The occupation of 6π in HGeP from energy bounds alone

HGeP is linear, in the order H–Ge–P along z. It has Ge–H = 1.53 Å and Ge–P = 2.01 Å. Ĥ is the Coulomb Hamiltonian of 10 electrons (38 more are frozen) in 9 orbitals: 10σ² 11σ² 12σ² 5π⁴ of Hartree–Fock (RHF) in cc-pVDZ, and the span of their 4 most occupied MP2 natural virtuals. Its rounded integrals define a finite-basis problem, not the continuum one. Energies are in mEh, with totals counted from E(RHF) = −2416.588 Eh. The Fock levels are 10σ −809 (54% on P), 11σ −637 (45% on Ge), 12σ −424 (61% on P), 5π −316 (58% on P), 6π 103 (55% on Ge), 13σ 178 (42% on P) and 14σ 450. Percentages are uncertified weights of orbitals on atoms and, below, of vectors in excitations i → a of the RHF determinant (only the largest are listed).

ψ is the lowest of 1436 ¹A₁ states (in C₂v), and A is the occupation of 6π, the number of electrons in that shell. Operators are projected on these states. Enclose ⟨A⟩ in ψ from the concavity of the lowest energy of Ĥ + λA, using a sharp floor under the second level and these trial states, found anew at each λ in fixed orbitals: Ritz vectors in the Hartree–Fock determinant's Krylov spaces. Bounds are rounded outwards. Widths are taken from the printed bounds; other table entries, intermediate steps and diagnostics use unrounded values.

As exceptions, the worked example's bounds on ⟨A⟩, its δ, each λ* and ratios quoted in the text come from the printed numbers. The Ritz bound U is rounded up, and Temple's L down.

The RHF value is 0. A's spectrum lies between A₋ = 0 and A₊ = 4. With ψ as a trial state, the lowest ¹A₁ level of Ĥ + λA obeys E₀(λ) ≤ E₀(0) + λ⟨A⟩. So ⟨A⟩ is enclosed by a Ritz bound U ≥ E₀(0) and Temple's L = E − σ²/(β − E) ≤ E₀(±λ), where E and σ are a trial state's mean energy and spread. β is the second level (at λ = 0, 93% 5π → 6π) rounded down, and is proved by an untimed Cholesky factorization after lifting the lowest state. λ is in mEh.

Krylov 6 (6 functions) has U = −99.44. At λ = 100, L = −85.875 − 12.902²/(199 + 85.875) ≈ −86.46, so ⟨A⟩ ≥ (−86.46 + 99.44)/100 ≈ 0.12. At λ = −50, L = −109.496 − 31.200²/(42 + 109.496) ≈ −115.93, so ⟨A⟩ ≤ (−99.44 + 115.93)/50 ≈ 0.33.
λ | E | σ | β | L | ⟨A⟩
−200 | −184.76 | 135 | −142 | −608.72 | ≤ 2.55
−100 | −123.75 | 48.1 | −12 | −144.46 | ≤ 0.46
−50 | −109.50 | 31.2 | 42 | −115.93 | ≤ 0.33
−20 | −103.10 | 24.9 | 74 | −106.60 | ≤ 0.36
−10 | −101.22 | 23.2 | 85 | −104.11 | ≤ 0.47
0 | −99.45 | 21.7 | 95 | −101.87 | –
20 | −96.18 | 19.1 | 116 | −97.90 | ≥ 0.07
50 | −91.87 | 16.1 | 147 | −92.96 | ≥ 0.12
100 | −85.88 | 12.9 | 199 | −86.46 | ≥ 0.12
200 | −76.86 | 10.3 | 266 | −77.17 | ≥ 0.11
500 | −61.17 | 12.4 | 308 | −61.59 | ≥ 0.07

Summed over excited states, the uncertified curvature −E₀″(0) is χ = 2×0.239²/302 (83% 5π² → 6π²) + 2×0.148²/521 (27% 5π² → 6π²) + 2×0.174²/596 (43% 12σ² → 6π²) + 2×0.197²/674 (27% 12σ 5π² → 6π² 13σ) + … ≈ 0.00115. If the uncertainty δ = U − L(0) = 2.43 and χ stayed constant, ±λ would give a width of 2δ/λ + χλ, which is least, 0.15, at λ* = √(4.86/0.00115) ≈ 65. At the two best λ, though, E − L is 0.58 and 6.4. Of the actual 0.21, rounding aside, about 54% comes from the errors of L, 39% from curvature and the rest from the error of U. Upper bounds E cannot replace L: doing so at λ = ±10 would claim [0.1677, 0.1773], and miss the true 0.1807.

For each trial space, trying round λ in a range set by λ*, the excitation gap and A's spread, and with the width in units of 0.181, the distance from RHF's 0 to the uncertified true 0.181:
trial | dimension | ms each | δ | λ* | best λ tried | lower | upper | width
RHF | 1 | <0.1 | 1000 | 1300 | 500, −50 | A₋ | A₊ | 22
Krylov 2 | 2 | 2 | 110 | 440 | 500, −100 | A₋ | 3.6 | 20
Krylov 4 | 4 | 4 | 11 | 140 | 200, −50 | 0.09 | 0.62 | 2.9
Krylov 6 | 6 | 5 | 2.4 | 65 | 100, −50 | 0.12 | 0.33 | 1.2
Krylov 8 | 8 | 7 | 0.41 | 27 | ±20 | 0.156 | 0.227 | 0.39
Krylov 12 | 12 | 10 | 0.0046 | 2.8 | ±2 | 0.1774 | 0.1844 | 0.039
Krylov 16 | 16 | 13 | 8.5×10⁻⁵ | 0.38 | ±0.5 | 0.18028 | 0.18120 | 0.0051

From Krylov 6 to Krylov 16, δ shrinks 28000-fold and the width 230-fold. The largest changes of occupation from RHF are 11σ −0.017, 12σ −0.049, 5π −0.170, 6π +0.181 and 13σ +0.050 (uncertified).

Varying Ge–P, with new orbitals but λ kept near its best value above, Krylov 16 gives:
Ge–P | RHF value | β − U | δ | λ | lower | upper
1.70 Å | 0 | 268 | 1.9×10⁻⁵ | ±0.2 | 0.11244 | 0.11275
2.01 Å | 0 | 195 | 8.5×10⁻⁵ | ±0.5 | 0.18028 | 0.18120
2.40 Å | 0 | 134 | 0.0018 | ±1 | 0.3118 | 0.3185
2.70 Å | 0 | 100 | 0.029 | ±2 | 0.419 | 0.460
3.20 Å | 0 | 49 | 1.4 | ±2 | −0.1 | 1.5

So ⟨A⟩ rises at each step up to 2.70 Å.